Chiral Rabi model with a Kerr term: fifth level of a sector

A doublet (σz = ±1, σ₊ = σ₋† = |↑⟩⟨↓|) couples to untruncated oscillators a and b. In units of a's quantum,
H = a†a + b†b + 1.5σz + 0.02a†²a² + 0.4(aσ₊ + a†σ₋) + 0.4(b†σ₊ + bσ₋).
Enclose the fifth-lowest eigenvalue E among the states that H connects to |0,0,↓⟩ (no quanta in a, none in b).

Bounds are rounded outwards (lower ones down, upper ones up). Gaps come from the printed numbers.

aσ₊ annihilates |0,0,↓⟩, and b†σ₊ and a†σ₋ alternately generate |0,0,↓⟩, |0,1,↑⟩, |1,1,↓⟩, |1,2,↑⟩, |2,2,↓⟩, …. In this chain d(n) = ⟨n|H|n⟩ and β(n) = ⟨n−1|H|n⟩², counting sites from 0.
|j,j,↓⟩: d(2j) = j + j − 1.5 + 0.02j(j−1) = 0.02j² + 1.98j − 1.5, β(2j) = 0.16j.
|j,j+1,↑⟩: d(2j+1) = j + (j+1) + 1.5 + 0.02j(j−1) = 0.02j² + 1.98j + 2.5, β(2j+1) = 0.16(j+1).
Thus d = −1.5, 2.5, 0.5, 4.5, 2.54, 6.54, 4.62, 8.62, … and β = 0, 0.16, 0.16, 0.32, 0.32, 0.48, 0.48, 0.64, ….

For any weight q > 0, a link can lower the energy by at most qψ(n)² + (β/q)ψ(n−1)², by a completed square. So H ≥ diag R, with R(n) = d(n) − q(n) − β(n+1)/q(n+1) and q(0) = 0. For the tail, q(2j) = 0.5j and q(2j+1) = j+1 give
R(2j) = 0.02j² + 1.98j − 1.5 − 0.5j − 0.16 = 0.02j² + 1.48j − 1.66,
R(2j+1) = 0.02j² + 1.98j + 2.5 − (j+1) − 0.32 = 0.02j² + 0.98j + 1.18.
Beyond site 9, R(n) ≥ R(10) = 6.24 ≥ x = 4.267, so there the pivots of H − x, eliminated inwards by p(n) = d(n) − x − β(n+1)/p(n+1), are at least q(n). From q(10) = 2.5, rounding down:
p(9): 6.473 − 0.8/2.5 → 6.153
p(8): 2.473 − 0.8/6.153 → 2.342
p(7): 4.353 − 0.64/2.342 → 4.079
p(6): 0.353 − 0.64/4.079 → 0.196
p(5): 2.273 − 0.48/0.196 → −0.176
p(4): −1.727 + 0.48/0.176 → 1
p(3): 0.233 − 0.32/1 → −0.087
p(2): −3.767 + 0.32/0.087 → −0.089
p(1): −1.767 + 0.16/0.089 → 0.03
p(0): −5.767 − 0.16/0.03 → −11.101
With four negative pivots, Sylvester's law of inertia allows at most four levels below x, so E ≥ 4.267.

Cutting the chain after site 9 can only raise each level (Ritz). At x = 4.268, rounding up:
p(9): 6.472 → 6.472
p(8): 2.472 − 0.8/6.472 → 2.349
p(7): 4.352 − 0.64/2.349 → 4.08
p(6): 0.352 − 0.64/4.08 → 0.196
p(5): 2.272 − 0.48/0.196 → −0.176
p(4): −1.728 + 0.48/0.176 → 1
p(3): 0.232 − 0.32/1 → −0.088
p(2): −3.768 + 0.32/0.088 → −0.131
p(1): −1.768 + 0.16/0.131 → −0.546
p(0): −5.768 + 0.16/0.546 → −5.474
Five are negative, so E < 4.268.

Likewise, with more digits and enough sites to converge, for levels 1 to 6:
level | uncoupled | lower | upper
1 | −1.5 | −1.5405 | −1.5404
2 | 0.5 | 0.3485 | 0.3486
3 | 2.5 | 2.2849 | 2.2850
4 | 2.54 | 2.6115 | 2.6116
5 | 4.5 | 4.2671 | 4.2672
6 | 4.62 | 4.7157 | 4.7158
Levels 3 and 4 stay at least 0.326 apart.

Levels 4 to 6 have the mean spacing D ≈ 1.05. Each row is a separate certificate, whose pivots keep more digits than the worked ones.
last site kept | lower (pivots) | upper (chain cut there) | gap/D | time
4 | 2.96 (tail) | 4.73 | 1.7 | 3 ms
5 | 2.96 (tail) | 4.71 | 1.7 | 4 ms
6 | 4.26 | 4.41 | 0.14 | 4 ms
8 | 4.26699 | 4.26760 | 5.8e-4 | 4 ms
9 | 4.267118 | 4.267144 | 2.5e-5 | 3 ms
11 | 4.267129905 | 4.267129919 | 1.3e-8 | 4 ms
(tail): set by the least R further out.

The uncertified eigenvector's largest weights are 87.4% on |3,3,↓⟩, 7.0% on |2,3,↑⟩ and 3.4% on |3,4,↑⟩, with ⟨a†a⟩ ≈ 2.90, ⟨b†b⟩ ≈ 3.02 and ⟨σz⟩ ≈ −0.765.